Free energy of the Ising antiferromagnet on the hexagonal close-packed lattice

The infinite hexagonal close-packed lattice has sites A and B in each cell (x,y,z). The bonds are A–A(1,0,0), A–A(0,1,0), A–A(1,−1,0), A–B, A–B(1,0,0), A–B(0,1,0), A–B(0,0,−1), A–B(1,0,−1), A–B(0,1,−1), B–B(1,0,0), B–B(0,1,0), B–B(1,−1,0) and their translates, where a bare letter means cell 0. Each site has a spin + or −, and δᵢⱼ is 1 for equal spins and 0 otherwise. The Boltzmann weight has a factor (5/6)^δᵢⱼ for each bond. Up to a shift of the energy's zero, that is H = −ΣJσᵢσⱼ with βJ = −0.091. Z sums these weights on a box of N sites with free boundaries. Bound p = lim (ln Z)/N, which is −βf per site.

Bounds are rounded outwards (lower ones down, upper ones up). Gaps and percentages come from the printed numbers, unless stated otherwise.

The best product state found is uniform. By Gibbs–Bogoliubov, p is at least any state's entropy plus its mean log weight, here ln 2 + 3 ln(5/6), so p ≥ 0.1461.

Order the sites by z, then y, then x, then letter, and write the weight as a product of one factor W per site, which depends on that site and on a few earlier ones, its shield. Summing over the last site turns its W into a number R(shield), and so on backwards, so each site multiplies Z by between min R and max R. Moving a positive factor from some sites in one W to their translates in another leaves p unchanged, and can make R more even. Each site is numbered 0, and its shield 1, 2, … is the first k of its list.
A: A(−1,0,0), A(1,−1,0), A(0,−1,0), B(0,1,−1), B(1,0,−1), B(0,0,−1), B(1,−1,0), B(1,1,−1), B(−1,0,0), B(2,−1,0), B(0,2,−1), B(−1,2,−1), A(2,−1,0), B(0,−1,0)
B: A, B(−1,0,0), A(−1,0,0), B(1,−1,0), B(0,−1,0), A(0,−1,0), B(2,−1,0), A(1,−1,0), B(0,1,−1), B(−1,1,−1), B(−2,0,0), B(−1,2,−1), B(1,1,−1), B(−1,−1,0)
Shield states are listed up to reversing all spins.

With nothing moved, only the sites that interact with site 0 matter.
A: W = (5/6)^(δ₀₁ + δ₀₂ + δ₀₃ + δ₀₄ + δ₀₅ + δ₀₆), so R(++++++) = 0.335 + 1 = 1.335, R(+++++−) = R(++++−+) = R(+++−++) = R(++−+++) = R(+−++++) = R(+−−−−−) = 0.402 + 0.833 = 1.235, R(+++−−−) = R(++−+−−) = R(++−−+−) = R(++−−−+) = R(+−++−−) = R(+−+−+−) = R(+−+−−+) = R(+−−++−) = R(+−−+−+) = R(+−−−++) = 2×0.5787 ≈ 1.157, and otherwise R = 1.177.
B: W = (5/6)^(δ₀₁ + δ₀₂ + δ₀₃ + δ₀₄ + δ₀₅ + δ₀₆), so R(++++++) = 0.335 + 1 = 1.335, R(+++++−) = R(++++−+) = R(+++−++) = R(++−+++) = R(+−++++) = R(+−−−−−) = 0.402 + 0.833 = 1.235, R(+++−−−) = R(++−+−−) = R(++−−+−) = R(++−−−+) = R(+−++−−) = R(+−+−+−) = R(+−+−−+) = R(+−−++−) = R(+−−+−+) = R(+−−−++) = 2×0.5787 ≈ 1.157, and otherwise R = 1.177.
Hence, rounding outwards, 1.157 × 1.157 ≤ e^(2p) ≤ 1.335 × 1.335, and 0.145 ≤ p ≤ 0.289.

At k = 6, move factors from 2,3 of A to 0,1 of A; 2,5 of A to 0,4 of A; 3,6 of A to 0,4 of A; 2,3 of B to 0,1 of B; 2,5 of B to 0,4 of B and 5,6 of B to 0,1 of B.
A: W = (5/6)^(δ₀₁ + δ₀₂ + δ₀₃ + δ₀₄ + δ₀₅ + δ₀₆) · (32/31)^(δ₀₁ − δ₂₃) · (24/23)^(2δ₀₄ − δ₂₅ − δ₃₆). The 32 sums run from R(+−−+−−) = 0.6944 + 0.4291 ≈ 1.124 to R(++−+−+) = 0.542 + 0.694 = 1.236.
B: W = (5/6)^(δ₀₁ + δ₀₂ + δ₀₃ + δ₀₄ + δ₀₅ + δ₀₆) · (24/23)^(2δ₀₁ − δ₂₃ − δ₅₆) · (32/31)^(δ₀₄ − δ₂₅). The 32 sums run from R(+−−+−−) = 0.6944 + 0.4291 ≈ 1.124 to R(++−+−+) = 0.542 + 0.694 = 1.236.
Hence, rounding outwards, 1.123 × 1.123 ≤ e^(2p) ≤ 1.237 × 1.237, and 0.116 ≤ p ≤ 0.213.

Next, arbitrary moved factors are optimized for each side separately, the lower one by a local search. The upper bound is then the Markov entropy decomposition, which replaces the entropy per site by that of a site given its shield. Gaps are relative to Δ = p − 0.1462, the gain over uniformly random states, which is 0.0203 at the midpoint of the best bounds.
k | shield states | p ≥ | p ≤ | gap/Δ | time
6 | 64 | 0.146 | 0.188 | 207% | 0.1 s
7 | 128 | 0.146 | 0.183 | 182% | 0.2 s
8 | 256 | 0.150 | 0.180 | 148% | 0.2 s
9 | 512 | 0.152 | 0.178 | 128% | 0.4 s
10 | 1,024 | 0.155 | 0.177 | 108% | 0.7 s
11 | 2,048 | 0.156 | 0.177 | 103% | 2 s
12 | 4,096 | 0.158 | 0.175 | 84% | 4 s
13 | 8,192 | 0.158 | 0.175 | 84% | 10 s
14 | 16,384 | 0.159 | 0.174 | 74% | 35 s

The table's lower bounds first beat the product state's at k = 8. The Bethe approximation, 0.1711, is not excluded by the bounds. At k = 9, the upper bound is 0.289 with nothing moved, no better with one-site factors, 0.179 with triples and 0.178 with four-site factors, as with all factors. Leaving one site that doesn't interact with site 0 out of a k = 9 shield raises the unrounded upper bound by these shares of Δ: for A, B(1,−1,0) 13%, B(1,1,−1) 9.6%, B(−1,0,0) 0.12%; for B, B(2,−1,0) 10%, A(1,−1,0) 12%, B(0,1,−1) 7.0%.

The local distribution that attains the k = 14 upper bound has, uncertified, ⟨δᵢⱼ⟩ = 0.454, against 0.500 in the product state. With the weight (5/6)^(δᵢⱼ) changed to w^(δᵢⱼ), w = 25/33 gives p ≤ −0.081 and w = 11/12 gives p ≤ 0.439. As p is convex in ln w, with slope 6⟨δᵢⱼ⟩, chords to p ≥ 0.159 prove 0.419 ≤ ⟨δᵢⱼ⟩ ≤ 0.490, averaged over bonds.